Casimir bounds for a Heisenberg magnet on an infinite zigzag ladder

Site i has spin sᵢ and spin vector Sᵢ (ħ = 1). H is the sum of h over all shifts of the site numbers by multiples of 2. Enclose the ground-state energy per cell, e₀, for
  (a) h = S₁·S₂ + 2S₁·S₃ + 2S₂·S₃ + S₂·S₄, with all spins 1/2
  (b) h = 3S₁·S₂ + 2S₁·S₃ + 2S₂·S₃ + 3S₂·S₄, with all spins 1/2
  (c) h = 3S₁·S₂ + S₁·S₃ + 2S₂·S₃ + S₂·S₄, with all spins 1/2

(a) Giving each term its own lowest eigenvalue, e₀ ≥ −9/2. Larger blocks can do better, and the addition of angular momenta solves some of them. Translates of a term count as the same term.

If the spins of two groups of sites add up to p ≥ q, the scalar product of their spin vectors is at least −q(p + 1). Allowing stars (a site with some of its neighbours), write h as the sum of the left sides in
  (1/2)S₃·S₂ ≥ −(1/2)·(1/2)·(3/2) = −3/8
  S₃·(S₁ + S₂ + S₄ + S₅) ≥ −(1/2)·3 = −3/2
  (1/2)S₄·(S₂ + S₅ + S₆) ≥ −(1/2)·(1/2)·(5/2) = −5/8
The shared terms add up: 1/2 + 1 + 1/2 = 2 for S₂·S₃; 1·2 = 2 for S₁·S₃; (1/2)·2 = 1 for S₂·S₄. So e₀ ≥ −5/2 = −2.5.

Over all pairs of a group with total spin S, Σ Sᵢ·Sⱼ = [S(S+1) − Σ sᵢ(sᵢ+1)]/2. Allowing fully connected groups, write h as the sum of the left sides in
  (1/2)S₃·(S₁ + S₂ + S₅) ≥ −5/8
  (1/2)S₄·(S₂ + S₅ + S₆) ≥ −5/8
  S₁·S₂ + S₁·S₃ + S₂·S₃ ≥ (3/4 − 3·(3/4))/2 = −3/4
Here (1/2)·2 + 1 = 2 for S₁·S₃; 1/2 + 1/2 + 1 = 2 for S₂·S₃; (1/2)·2 = 1 for S₂·S₄. So e₀ ≥ −2. Allowing bipartite blocks (two groups with every bond between them) gains nothing.

For an upper bound, take the state, repeated every four sites, with
  S₃ + S₄ (spin 1) and S₂ + S₅ (spin 1) coupled to spin 0, with scalar product −2
In a group of sites at its largest spin p, Sᵢ acts as sᵢ/p times the group's spin, and an inner bond gives sᵢsⱼ. A bond between separate factors of the state gives ⟨Sᵢᶻ⟩⟨Sⱼᶻ⟩. Two cells give e₀ ≤ [2·(−1/2) − 1/2 + 1/4 + 2·(−1/2) + 2·(−1/2)]/2 = −13/8 = −1.625.

Hence −2 ≤ e₀ ≤ −1.625, a gap of 23% of the trial energy's depth below the spectrum's mean (at 0). A ring of 12 sites gives −1.795 (uncertified).

(b) Term by term, e₀ ≥ −15/2.

Allowing stars, write h as the sum of the left sides in
  (1/2)S₁·S₂ ≥ −3/8
  S₃·(S₁ + S₂ + S₄ + S₅) ≥ −3/2
  (1/2)S₄·(S₂ + S₃ + S₆) ≥ −5/8
  S₄·(S₂ + S₃ + S₅ + S₆) ≥ −3/2
Here 1/2 + 1 + 1/2 + 1 = 3 for S₁·S₂; 1·2 = 2 for S₁·S₃; 1 + 1 = 2 for S₂·S₃; (1/2)·2 + 1·2 = 3 for S₂·S₄. So e₀ ≥ −4.

Allowing fully connected groups, write h as the sum of the left sides in
  (1/2)S₄·(S₂ + S₆) ≥ −(1/2)·(1/2)·2 = −1/2
  S₄·(S₂ + S₃ + S₆) ≥ −(1/2)·(5/2) = −5/4
  2[S₁·S₂ + S₁·S₃ + S₂·S₃] ≥ 2(3/4 − 3·(3/4))/2 = −3/2
Here (1/2)·2 + 1·2 = 3 for S₂·S₄; 1 + 2 = 3 for S₁·S₂. So e₀ ≥ −13/4 = −3.25. Allowing bipartite blocks gains nothing.

For an upper bound, take the state, repeated every four sites, with
  S₂ + S₃ (spin 1) and S₁ + S₄ (spin 1) coupled to spin 0, with scalar product −2
Two cells give e₀ ≤ [3·(−1/2) + 2·(−1/2) + 2·(1/4) + 3·(−1/2) + 3·(−1/2)]/2 = −5/2 = −2.5.

Hence −3.25 ≤ e₀ ≤ −2.5, a gap of 30% of the trial energy's depth below the spectrum's mean (at 0). A ring of 12 sites gives −2.749.

(c) Term by term, e₀ ≥ −21/4.

Allowing stars, write h as the sum of the left sides in
  S₁·S₂ ≥ −(1/2)·(3/2) = −3/4
  S₃·(S₂ + S₄) ≥ −(1/2)·2 = −1
  (1/2)S₃·(S₁ + S₂ + S₄ + S₅) ≥ −(1/2)·(1/2)·3 = −3/4
  (1/2)S₄·(S₂ + S₃ + S₅ + S₆) ≥ −3/4
Here 1 + 1 + 1/2 + 1/2 = 3 for S₁·S₂; 1 + 1/2 + 1/2 = 2 for S₂·S₃; (1/2)·2 = 1 for S₁·S₃, S₂·S₄. So e₀ ≥ −13/4 = −3.25.

Allowing fully connected groups, write h as the sum of the left sides in
  S₁·S₂ ≥ −3/4
  S₁·S₂ + S₁·S₃ + S₂·S₃ ≥ (3/4 − 3·(3/4))/2 = −3/4
  S₂·S₃ + S₂·S₄ + S₃·S₄ ≥ −3/4
Here 1 + 1 + 1 = 3 for S₁·S₂; 1 + 1 = 2 for S₂·S₃. So e₀ ≥ −9/4 = −2.25.

For an upper bound, take the state, repeated every two sites, with
  the singlet S₁·S₂ = −3/4
This gives ⟨h⟩ = 3·(−3/4) = −9/4 = −2.25. The bounds meet, so e₀ = −9/4 = −2.25.